A sum of squares for spinless fermions on a graph of six sites and eight bonds

The c are fermion operators, and n = c†c. There are N particles. Enclose the lowest eigenvalue E₀ of
  (a) H = 3n₁n₂ + 3n₂n₃ + 3n₂n₄ + 3n₂n₅ + 3n₂n₆ + 3n₄n₅ + 3n₄n₆ + 3n₅n₆ + (c†₁c₂ + c†₂c₃ + c†₂c₄ + c†₂c₅ + c†₂c₆ + c†₄c₅ + c†₄c₆ + c†₅c₆ + h.c.); N = 3
  (b) H = −2n₁n₂ − 2n₂n₃ − 2n₂n₄ − 2n₂n₅ − 2n₂n₆ + 2n₄n₅ + 2n₄n₆ + 2n₅n₆ − (c†₁c₂ + c†₂c₃ + c†₂c₄ + c†₂c₅ + c†₂c₆ + 3c†₄c₅ + 3c†₄c₆ + 3c†₅c₆ + h.c.); N = 3

Bounds are rounded outwards (lower ones down, upper ones up). Unless stated otherwise, percentages come from the rounded numbers as printed.

(a) The aim is to write the energy as a constant plus squares A†A, whose means cannot be negative. H is unchanged by complex conjugation and the site permutations (4 5 6), (1 3) and (4 5). Average the ground state over the group that these generate, and write ≃ between operators that then have equal means. Then H ≃ 4c†₁c₂ + 6c†₂c₄ + 6c†₄c₅ + 6n₁n₂ + 9n₂n₄ + 9n₄n₅. Take
  A₁ = c₃ + 4n₁c₂ − n₂c₃
    A₁†A₁ = n₃ + 16n₁n₂ − n₂n₃ + (4n₁c†₂c₃ + h.c.) ≃ n₁ + 15n₁n₂ + 8n₁c†₂c₃
  A₂ = 4c†₄ − 4n₂c†₄ + n₄c†₂ − 4n₅c†₄ − 4n₆c†₄
    A₂†A₂ = 16 − 16n₂ − 15n₄ − 16n₅ − 16n₆ + 15n₂n₄ + 32n₂n₅ + 32n₂n₆ + 16n₄n₅ + 16n₄n₆ + 32n₅n₆ − 32n₂n₄n₅ − 32n₂n₄n₆ − 32n₄n₅n₆ + (4n₅c†₂c₄ + 4n₆c†₂c₄ + h.c.) ≃ 16 − 16n₂ − 47n₄ + 79n₂n₄ + 64n₄n₅ + 16n₄c†₂c₅ − 64n₂n₄n₅ − 32n₄n₅n₆
  A₃ = 4c†₂ − 4n₂c†₁ − 3n₃c†₂
    A₃†A₃ = 16 − 15n₃ − 16n₁n₂ + 15n₂n₃ + (16c†₁c₂ − 12n₃c†₁c₂ + h.c.) ≃ 16 − 15n₁ + 32c†₁c₂ − n₁n₂ − 24n₁c†₂c₃
  A₄ = n₄ + c†₄c₂ + c†₄c₅ + c†₄c₆ + n₄n₆
    A₄†A₄ = n₂ + n₄ + n₅ + n₆ − n₂n₄ − n₄n₅ + 2n₄n₆ + (c†₂c₄ + c†₂c₅ + c†₂c₆ + c†₄c₅ + c†₄c₆ + c†₅c₆ − n₄c†₂c₅ − n₄c†₂c₆ − n₄c†₅c₆ + n₆c†₂c₄ + n₆c†₄c₅ + h.c.) ≃ n₂ + 3n₄ + 6c†₂c₄ + 6c†₄c₅ − n₂n₄ + n₄n₅ − 2n₄c†₂c₅
  (Σn − 3) ≃ −3 + 2n₁ + n₂ + 3n₄, whose mean is 0
Let W = 9A₁†A₁ + 3A₂†A₂ + 3A₃†A₃ + 24A₄†A₄ + 23(Σn − 3), and compare it with the energy term by term:
operator | coefficient in W | in 24H
c†₁c₂ | 3·32 = 96 | 96
c†₂c₄ | 24·6 = 144 | 144
c†₄c₅ | 24·6 = 144 | 144
n₁n₂ | 9·15 + 3·(−1) = 132 | 144
n₂n₄ | 3·79 + 24·(−1) = 213 | 216
n₄n₅ | 3·64 + 24 = 216 | 216
n₁c†₂c₃ | 9·8 + 3·(−24) = 0 | 0
n₁ | 9 + 3·(−15) + 23·2 = 10 | 0
n₄ | 3·(−47) + 24·3 + 23·3 = 0 | 0
n₄c†₂c₅ | 3·16 + 24·(−2) = 0 | 0
n₂ | 3·(−16) + 24 + 23 = −1 | 0
n₂n₄n₅ | 3·(−64) = −192 | 0
n₄n₅n₆ | 3·(−32) = −96 | 0
1 | 3·16 + 3·16 + 23·(−3) = 27 | 0
So 24H ≃ W − 27 − 10n₁ + n₂ + 12n₁n₂ + 3n₂n₄ + 192n₂n₄n₅ + 96n₄n₅n₆. As ⟨W⟩ ≥ 0 and products of n's have means in [0, 1] and the other terms in [−½, ½], E₀ ≥ (−27 − 10)/24 = −37/24 ≥ −1.5417.

For an upper bound, take the product (unnormalized; a ket lists its sites' occupations, and its own creation operators stand in the order of those sites):
  |110⟩ − 6|101⟩ + |011⟩ on sites 1, 2 and 3, with ⟨c†₁c₂⟩ = ⟨c†₂c₃⟩ = −3/19, ⟨n₁n₂⟩ = ⟨n₂n₃⟩ = 1/38, ⟨n₂⟩ = 1/19
  |100⟩ − |010⟩ on sites 4, 5 and 6, with ⟨c†₄c₅⟩ = −1/2, ⟨c†₄c₆⟩ = ⟨c†₅c₆⟩ = ⟨n₆⟩ = ⟨n₄n₅⟩ = ⟨n₄n₆⟩ = ⟨n₅n₆⟩ = 0, ⟨n₄⟩ = ⟨n₅⟩ = 1/2
The blocks are created one after another. Between two of them, hopping has mean 0, and densities are independent. This gives 4·(−3/19) + 2·(−1/2) = −31/19 from the hopping and 6·(1/38) + 6·(1/19)·(1/2) = 6/19 from the interaction. So ⟨H⟩ = −25/19 ≤ −1.3157.

Hence −1.5417 ≤ E₀ ≤ −1.3157, a gap of 14% of the energy that the trial state gains by hopping (1.632). Numerically (uncertified) E₀ ≈ −1.3457, so the lower bound has 87% of the slack. Of the unrounded lower bound's slack in the ground state, in shares rounded to add up, the squares in turn hold 18%, 55%, 9%, 2%, and the leftover terms 16%.

(b) Average as before. Then H ≃ −4c†₁c₂ − 6c†₂c₄ − 18c†₄c₅ − 4n₁n₂ − 6n₂n₄ + 6n₄n₅. Take
  A₁ = c₅ − c₆ − n₂c₄ + n₂c₆ − n₄c₅ + n₅c₄
    A₁†A₁ = n₅ + n₆ + n₂n₄ − n₂n₆ − 2n₂n₄n₅ − (c†₅c₆ + n₂c†₄c₅ − n₂c†₅c₆ − n₄c†₅c₆ + n₅c†₄c₆ + n₂n₄c†₅c₆ − n₂n₅c†₄c₆ + h.c.) ≃ 2n₄ − 2c†₄c₅ − 2n₂n₄n₅
  A₂ = 7c₄ − 4c₅ − 7n₂c₄ + 4n₂c₅
    A₂†A₂ = 49n₄ + 16n₅ − 49n₂n₄ − 16n₂n₅ − (28c†₄c₅ − 28n₂c†₄c₅ + h.c.) ≃ 65n₄ − 56c†₄c₅ − 65n₂n₄ + 56n₂c†₄c₅
  A₃ = c†₂ − n₃c†₂
    A₃†A₃ = 1 − n₂ − n₃ + n₂n₃ ≃ 1 − n₁ − n₂ + n₁n₂
  A₄ = 3c†₂ + 6c†₄ + 5c†₅ + 6c†₆ + n₂c†₄ + n₂c†₅ + n₂c†₆
    A₄†A₄ = 106 + 28n₂ − 36n₄ − 25n₅ − 36n₆ − 13n₂n₄ − 11n₂n₅ − 13n₂n₆ − (21c†₂c₄ + 18c†₂c₅ + 21c†₂c₆ + 30c†₄c₅ + 36c†₄c₆ + 30c†₅c₆ + 12n₂c†₄c₅ + 13n₂c†₄c₆ + 12n₂c†₅c₆ + h.c.) ≃ 106 + 28n₂ − 97n₄ − 120c†₂c₄ − 192c†₄c₅ − 37n₂n₄ − 74n₂c†₄c₅
  A₅ = 2n₂ − 2n₃ − 4c†₂c₃ + c†₃c₂ (a G condition, as squares of one-body operators are called)
    A₅†A₅ = 5n₂ + 20n₃ − 25n₂n₃ − (10c†₂c₃ + h.c.) ≃ 20n₁ + 5n₂ − 20c†₁c₂ − 25n₁n₂
  (Σn − 3) ≃ −3 + 2n₁ + n₂ + 3n₄, whose mean is 0
Let W = 140A₁†A₁ + 4A₂†A₂ + 60A₃†A₃ + 3A₄†A₄ + 12A₅†A₅ − 83(Σn − 3):
operator | in W | in 60H
c†₁c₂ | 12·(−20) = −240 | −240
c†₂c₄ | 3·(−120) = −360 | −360
c†₄c₅ | 140·(−2) + 4·(−56) + 3·(−192) = −1080 | −1080
n₁n₂ | 60 + 12·(−25) = −240 | −240
n₂n₄ | 4·(−65) + 3·(−37) = −371 | −360
n₄n₅ | 0 | 360
n₂n₄n₅ | 140·(−2) = −280 | 0
n₄ | 140·2 + 4·65 + 3·(−97) − 83·3 = 0 | 0
n₂c†₄c₅ | 4·56 + 3·(−74) = 2 | 0
n₂ | 60·(−1) + 3·28 + 12·5 − 83 = 1 | 0
n₁ | 60·(−1) + 12·20 − 83·2 = 14 | 0
1 | 60 + 3·106 − 83·(−3) = 627 | 0
So 60H ≃ W − 627 − 14n₁ − n₂ + 11n₂n₄ + 360n₄n₅ − 2n₂c†₄c₅ + 280n₂n₄n₅. Thus E₀ ≥ (−627 − 14 − 1 − 1)/60 = −643/60 ≥ −10.7167.

For an upper bound, take the state:
  |111000⟩ − 4|110100⟩ − 4|110010⟩ − 4|110001⟩ − 2|101100⟩ − 2|101010⟩ − 2|101001⟩ − 4|011100⟩ − 4|011010⟩ − 4|011001⟩ on sites 1, 2, 3, 4, 5 and 6, with ⟨c†₁c₂⟩ = ⟨c†₂c₃⟩ = 24/109, ⟨c†₂c₄⟩ = ⟨c†₂c₅⟩ = ⟨c†₂c₆⟩ = 2/109, ⟨c†₄c₅⟩ = ⟨c†₄c₆⟩ = ⟨c†₅c₆⟩ = 36/109, ⟨n₁n₂⟩ = ⟨n₂n₃⟩ = 49/109, ⟨n₂n₄⟩ = ⟨n₂n₅⟩ = ⟨n₂n₆⟩ = 32/109, ⟨n₄n₅⟩ = ⟨n₄n₆⟩ = ⟨n₅n₆⟩ = 0
This gives −4·(24/109) − 6·(2/109) − 18·(36/109) = −756/109 from the hopping and −4·(49/109) − 6·(32/109) = −388/109 from the interaction. So ⟨H⟩ = −1144/109 ≤ −10.4954.

Hence −10.7167 ≤ E₀ ≤ −10.4954, a gap of 3.2% of the energy that the trial state gains by hopping (6.936). Numerically E₀ ≈ −10.4958, so the lower bound has over 99% of the slack. The squares hold 0%, 10%, 0%, 15%, under 1%, and the leftover terms 75%.